Bound states of a waveguide junction with four leads

· · A · ·
· B C D →
← E · ↓ ·
· ↓ · · ·

A to E are unit squares. Each arrow continues its row or column to infinity. With hard walls, bound the eigenvalues λₙ of −∇² below the continuum.

Bounds are rounded outwards (lower ones down, upper ones up). Gaps and binding energies come from the printed numbers.

The leads are 1 wide, so the continuum's edge is π² = 9.869604. Cutting off the leads and separating these pieces, with Neumann conditions on all sides that aren't entirely wall, can only lower any level that lies below the edge:

piece | size | hard on | levels/π²
A | 1×1 | left, right, top | too high: 1 + (1/2)² = 5/4
B | 1×1 | left, top | (1/2)² + (1/2)² = 1/2; too high: (1/2)² + (3/2)² = 5/2
C | 1×1 | bottom | 0 + (1/2)² = 1/4; too high: 1 + (1/2)² = 5/4
D | 1×1 | top | 0 + (1/2)² = 1/4; too high: 1 + (1/2)² = 5/4
E | 1×1 | right | (1/2)² + 0 = 1/4; too high: (1/2)² + 1 = 5/4

With four values below 1, at most four levels lie there. Hard walls around BCD give 10/9, too high to show binding.

Cut each lead off. A hard wall at the cut raises the levels. A Robin wall with the coefficient κ = √(t − ε), where t is that lead's threshold, can only lower any level that lies below the energy ε. With ε at the edge, finite elements (Lehmann–Goerisch from below, Ritz from above) bracket the count:

lead kept, in widths | Robin levels ≥ | hard levels ≤ | count | time
0 | 3.958, 4.021, 8.136, 11.62 | 7.770, 10.93 | 1 to 3 | 0.6 s
1/2 | 6.815, 7.374, 8.904, 11.88 | 7.241, 8.528, 10.22 | 2 to 3 | 0.9 s
3/2 | 7.025, 7.799, 9.133, 10.54 | 7.042, 7.862, 9.302, 12.00 | 3 | 0.4 s

Putting ε at each level gives the lower bounds below, and trial tails that decay at the rate κ give the upper ones. Binding is the edge minus the upper bound.

n | κ | lower | upper | binding/edge | gap/binding
1 | 1.683 | 7.03314 | 7.03370 | 28.7% | 0.020%
2 | 1.427 | 7.82978 | 7.83008 | 20.7% | 0.015%
3 | 0.8162 | 9.20299 | 9.20319 | 6.75% | 0.030%

So exactly three levels lie below the edge. The maps give the trial probabilities in percent (uncertified), with the sign of ψ, or ± where both signs matter.

n = 1, with 10% in the leads:
 ·  6  ·
14 35 23
12  ·  ·

n = 2, with 27% in the leads:
  ·  <1   ·
 +9  −4 −20
+40   ·   ·

n = 3, with 35% in the leads:
  ·  +7   ·
 +8 +24 −18
 −8   ·   ·